Twelve spin-polarized electrons on Haldane's sphere at 2l = 15 with Coulomb repulsion in the n = 2 level

N = 12 spin-polarized electrons share the 16 orbitals of one Landau level on a sphere, a finite shell with l = 15/2. That is the value 2l = (5/4) N of the conjugate Laughlin ν = 4/5 state. With n_m the number of pairs of angular momentum 2l − m (m odd), and Haldane's pseudopotentials V_m as coefficients,
H = 0.48 n₁ + 0.4481 n₃ + 0.3896 n₅ + 0.3185 n₇ + 0.2862 n₉ + 0.2683 n₁₁ + 0.2586 n₁₃ + 0.2548 n₁₅.
These are the rounded values for 1/r (in units of e²/εℓ) in the n = 2 Landau level, with r the chord in magnetic lengths ℓ and radius √(11/2). There is no neutralizing background. Bound the ground-state energy E.

Bounds are rounded outwards (lower ones down, upper ones up), and the certificate's constant down. Gaps come from the printed numbers, and the shares of the excess are rounded to sum to 100%.

The 8 numbers n_m ≥ 0 sum to 66. Spread evenly over the pair states they give 25.5209, the mean energy of all 1,820 states. The occupations 0011111111111100 of the L_z orbitals give E ≤ 25.2753. An unrestricted determinant (90 ms) gives E ≤ 25.2753. The best vector in 86 occupation states (20 ms) gives E ≤ 25.2446. Gaps to the best upper bound are given as shares of the 0.2763 gained below that mean.

Minimizing ⟨H⟩ over mean n_m, under conditions that every state obeys, bounds E from below. The rank-k density multipole has the square G_k = 12 + 2 Σ R_k(m) n_m ≥ 0, where the 6j symbol in R_k(m) = 16(−1)^m{15/2 15/2 15−m; 15/2 15/2 k} makes it a polynomial in x = (15 − m)(16 − m)/127.5 − 1: R₁ = x, R₂ = (255 x² + 2 x − 85)/168. The four holes form h_m = n_m − (1/2) w_m ≥ 0 pairs in a channel of w_m states, so n₁ ≥ 29/2, n₃ ≥ 25/2, n₅ ≥ 21/2 and so on.
With G₁ alone, the minimum 24.4125 has n₁ = 21 and n₇ = 45, where R₁ ≈ 0.647, −0.435 and G₁ = 0. Dually, with rounded multipliers, every V_m ≥ 0.3834 + 0.1492 R₁, and Σ R_k n_m ≥ −6, so E ≥ 66·0.3834 − 6·0.1492 ≥ 24.4092.
With G₁ and G₂ alone, the minimum 24.4195 has n₁ = 991/46, n₇ = 965/23 and n₉ = 2.5, where R₂ ≈ 0.137, −0.224, 0.169 and G₁ = G₂ = 0. Dually, again with rounded multipliers, every V_m ≥ 0.3838 + 0.1472 R₁ + 0.0060 R₂, so E ≥ 66·0.3838 − 6·0.1532 ≥ 24.4116.
With G₁, …, G₄ alone, the minimum 24.6376 has n₁ ≈ 26.71, n₇ ≈ 28.34 and n₁₅ ≈ 10.95, where R₄ ≈ −0.470, −0.156, 1.000 and G₁ = G₄ = 0.
With G₁, …, G₅ alone, the minimum 25.0869 has n₁ ≈ 13.52, n₃ ≈ 17.98, n₇ ≈ 26.27, n₁₁ ≈ 4.64 and n₁₃ ≈ 3.59, where R₅ ≈ −0.443, 0.375, −0.267, 0.348, −0.373 and G₁ = G₂ = G₄ = G₅ = 0.
Each row gives the bound, and the multipole that its minimum violates most, both from unrounded n_m.
conditions | E ≥ | gap | worst multipole | time
G_k, k ≤ 1 | 24.4125 | 301% | G₅ = −31 | <1 ms
G_k, k ≤ 2 | 24.4195 | 299% | G₅ = −28 | <1 ms
G_k, k ≤ 3 | 24.4195 | 299% | G₅ = −28 | <1 ms
G_k, k ≤ 4 | 24.6376 | 220% | G₅ = −49 | <1 ms
G_k, k ≤ 5 | 25.0869 | 57% | G₈ = −23 | <1 ms
G_k, k ≤ 6 | 25.0869 | 57% | G₈ = −23 | <1 ms
G_k, k ≤ 8 | 25.1460 | 36% | G₁₁ = −5.8 | <1 ms
G_k, k ≤ 10 | 25.1519 | 34% | all ≥ 0 | 1 ms
all G_k, holes | 25.2032 | 15% | all ≥ 0 | 2 ms
Onsager's choice, subtracting the potential's own multipole expansion, gives 24.5642 (gap 246%).

A rounded certificate for the full linear program subtracts
0.0738 G₁ + 0.0024 G₁₂ + 0.0307 h₃ + 0.0261 h₅ + 0.0074 h₁₁ + 0.0168 h₁₃ + 0.013 h₁₅
from H, leaving the constant −0.174800 and pair energies ≥ 0.384480. So E ≥ 66·0.384480 − 0.174800 ≥ 25.2008. The best trial state's excess of 0.0438 over that sits, by unrounded values, in G₁₂ (34%), h₁₁ (30%), h₁₅ (20%), h₁₃ (5%) and h₃ (4%), with the other 7% in smaller terms. The unrounded certificate, which isn't printed, proves the stronger 25.2032.

For cubic O, O†O + OO† has no three-body part, so it constrains the n_m too. Its positivity for O = a†a†a† (T1: 18 blocks up to 3×3, 30 ms) leaves the bound as it is. Adding O = a†a†a (T2: 22 blocks up to 8×8, 70 ms) gives 25.2141 (gap 11%). In all, 25.2141 ≤ E ≤ 25.2446, with the lower bound from the run with T2, whose own certificate isn't printed.

The mean n_m at each optimum, and the structure factor from all the unrounded n_m (uncertified):
m | x | spread evenly | linear program | + T1, T2 | best trial
1 | 0.65 | 15.95 | 15.07 | 15.49 | 16.41
3 | 0.22 | 13.75 | 12.50 | 12.50 | 12.56
5 | −0.14 | 11.55 | 10.50 | 10.50 | 10.52
7 | −0.44 | 9.35 | 13.89 | 12.20 | 8.51
9 | −0.67 | 7.15 | 6.54 | 7.02 | 7.93
11 | −0.84 | 4.95 | 4.50 | 5.16 | 6.25
13 | −0.95 | 2.75 | 2.50 | 2.50 | 2.65
15 | −1.00 | 0.55 | 0.50 | 0.62 | 1.17
G_k/12 for k = 1, …, 12, linear program: 0, 0.15, 0.72, 0.15, 0.05, 0.59, 0.36, 0.04, 0.41, 0.60, 0.25, 0.
+ T1, T2: 0.00, 0.31, 0.55, 0.13, 0.14, 0.45, 0.33, 0.15, 0.35, 0.55, 0.24, 0.15.
Best trial: 0.00, 0.71, 0.11, 0.17, 0.25, 0.23, 0.20, 0.44, 0.18, 0.46, 0.19, 0.51.

Adding ⟨H⟩ ≤ 25.2447 (just above the upper bound) and extremizing each quantity proves that every ground state has 14.59 ≤ ⟨n₁⟩ ≤ 16.52, 12.50 ≤ ⟨n₃⟩ ≤ 13.71, 1.40 ≤ ⟨G₂⟩ ≤ 8.89 and G₁ ≤ 0.415. As L(L + 1) = 63.75 G₁, its angular momentum is L ≤ 4, out of a possible 24.